A Schur complement for atoms coupled to cavities on two triangles that share a side

The bonds ⟨ij⟩ are 1–2, 1–3, 2–3, 2–4, 3–4. N bosonic excitations hop by −Σ t(bᵢ†bⱼ + bⱼ†bᵢ). On sites 1 and 4 a two-level atom holds at most one, at energy δ, and elsewhere a cavity holds any number, at energy 0. Enclose the lowest eigenvalue E₀ for
  (a) N = 3; t = 3; δ = 2
  (b) N = 3; t = 3; δ = 4
  (c) N = 3; t = 2; δ = −3

Bounds, including intermediate ones, are rounded outwards (lower ones down, upper ones up). Percentages come from the rounded numbers as printed.

(a) Use the symmetric wavefunction ψ of the N positions, labelled by the sites' occupations. A hop from a site with n bosons then carries a factor n. No off-diagonal element is positive, so by Perron–Frobenius some ground state is nonnegative and has every symmetry. Up to the site permutations (1 4) and (2 3), the amplitudes (with their weights) are ψ₁ on 1200 (12), ψ₂ on 1110 (12), ψ₃ on 1101 (12), ψ₄ on 0300 (2), ψ₅ on 0210 (6). The weight w counts the configurations that share an amplitude, times N!/Π nᵢ!. H is symmetric for the squared norm Σ wψ², and ⟨H⟩ = Σ wψ(Hψ)/Σ wψ². On the amplitudes, H acts as
  (Hψ)₁ = 2ψ₁ − 6ψ₂ − 6ψ₃ − 3ψ₄ − 3ψ₅
  (Hψ)₂ = −6ψ₁ + 2ψ₂ − 6ψ₃ − 6ψ₅
  (Hψ)₃ = −6ψ₁ − 6ψ₂ + ψ₃
  (Hψ)₄ = −18ψ₁ − 9ψ₅
  (Hψ)₅ = −6ψ₁ − 12ψ₂ − 3ψ₄ − 6ψ₅

Single out ψ₅, which has the lowest diagonal entry. Call its index a, and write Hₐₖ for the coefficient of ψₖ in (Hψ)ₐ. The block Q of the other amplitudes has no positive off-diagonal element. So for any positive vector u, it exceeds the diagonal matrix of the ratios dₖ = (Qu)ₖ/uₖ by a sum of squares. Eliminating those amplitudes then proves H ≥ E, if E is below every dₖ and Σₖ HₐₖHₖₐ/(dₖ − E) ≤ Hₐₐ − E. With u = (1, …, 1) the ratios are −13, −10, −11, −18, and E = −21.74 passes:
  18/(−13 + 21.74) + 72/(−10 + 21.74) + 27/(−18 + 21.74) ≤ 15.4117 ≤ −6 + 21.74 = 15.74.

With u = (13, 13, 8, 24) the ratios are −172/13, −100/13, −37/2, −39/4, and E = −18.76 passes:
  18/(−172/13 + 18.76) + 72/(−100/13 + 18.76) + 27/(−39/4 + 18.76) ≤ 12.7576 ≤ −6 + 18.76 = 12.76.

For an upper bound, ψ = (5, 5, 3, 9, 9) has Hψ = (−92, −92, −57, −171, −171) and ⟨H⟩ = (−5520 − 5520 − 2052 − 3078 − 9234)/(300 + 300 + 108 + 162 + 486) = −2117/113 ≤ −18.7345. Second-order perturbation theory, Hₐₐ − Σₖ HₐₖHₖₐ/(Hₖₖ − Hₐₐ), gives −6 − 9/4 − 9 − 9/2 = −21.75, provably too low.

Hence −18.76 ≤ E₀ ≤ −18.7345, a gap of 0.14% of the trial energy's depth below the best unsymmetrized configuration (at 0). Numerically (uncertified) E₀ ≈ −18.7382, so the lower bound has 85% of the slack.

(b) Now
  (Hψ)₁ = 4ψ₁ − 6ψ₂ − 6ψ₃ − 3ψ₄ − 3ψ₅
  (Hψ)₂ = −6ψ₁ + 4ψ₂ − 6ψ₃ − 6ψ₅
  (Hψ)₃ = −6ψ₁ − 6ψ₂ + 5ψ₃
  (Hψ)₄ = −18ψ₁ − 9ψ₅
  (Hψ)₅ = −6ψ₁ − 12ψ₂ − 3ψ₄ − 6ψ₅

Single out ψ₅. With u = (3, 3, 2, 6) the ratios are −12, −6, −13, −9, and E = −18 passes:
  18/(−12 + 18) + 72/(−6 + 18) + 27/(−9 + 18) ≤ 12.0000 ≤ −6 + 18 = 12.

With u = (13, 13, 7, 27) the ratios are −149/13, −68/13, −121/7, −26/3, and E = −17.68 passes:
  18/(−149/13 + 17.68) + 72/(−68/13 + 17.68) + 27/(−26/3 + 17.68) ≤ 11.6737 ≤ −6 + 17.68 = 11.68.

For an upper bound, ψ = (2, 2, 1, 4, 4) has Hψ = (−34, −34, −19, −72, −72) and ⟨H⟩ = (−816 − 816 − 228 − 576 − 1728)/(48 + 48 + 12 + 32 + 96) = −1041/59 ≤ −17.6440. Second-order perturbation theory gives −6 − 9/5 − 36/5 − 9/2 = −19.5, provably too low.

Hence −17.68 ≤ E₀ ≤ −17.6440, a gap of 0.20% of the trial energy's depth below the best unsymmetrized configuration (at 0). Numerically E₀ ≈ −17.6556, so the lower bound has 68% of the slack.

(c) Now
  (Hψ)₁ = −3ψ₁ − 4ψ₂ − 4ψ₃ − 2ψ₄ − 2ψ₅
  (Hψ)₂ = −4ψ₁ − 3ψ₂ − 4ψ₃ − 4ψ₅
  (Hψ)₃ = −4ψ₁ − 4ψ₂ − 8ψ₃
  (Hψ)₄ = −12ψ₁ − 6ψ₅
  (Hψ)₅ = −4ψ₁ − 8ψ₂ − 2ψ₄ − 4ψ₅

Single out ψ₃. With u = (4, 4, 5, 5) the ratios are −12, −12, −78/5, −78/5, and E = −16 passes:
  16/(−12 + 16) + 16/(−12 + 16) ≤ 8.0000 ≤ −8 + 16 = 8.

For an upper bound, ψ = (4, 4, 4, 5, 5) has Hψ = (−64, −64, −64, −78, −78) and ⟨H⟩ = (−3072 − 3072 − 3072 − 780 − 2340)/(192 + 192 + 192 + 50 + 150) = −1542/97 ≤ −15.8969. Second-order perturbation theory gives −8 − 16/5 − 16/5 = −14.4, provably too high.

Hence −16 ≤ E₀ ≤ −15.8969, a gap of 1.0% of the trial energy's depth below the best unsymmetrized configuration (at −6). Numerically E₀ ≈ −15.8996, so the lower bound has 97% of the slack.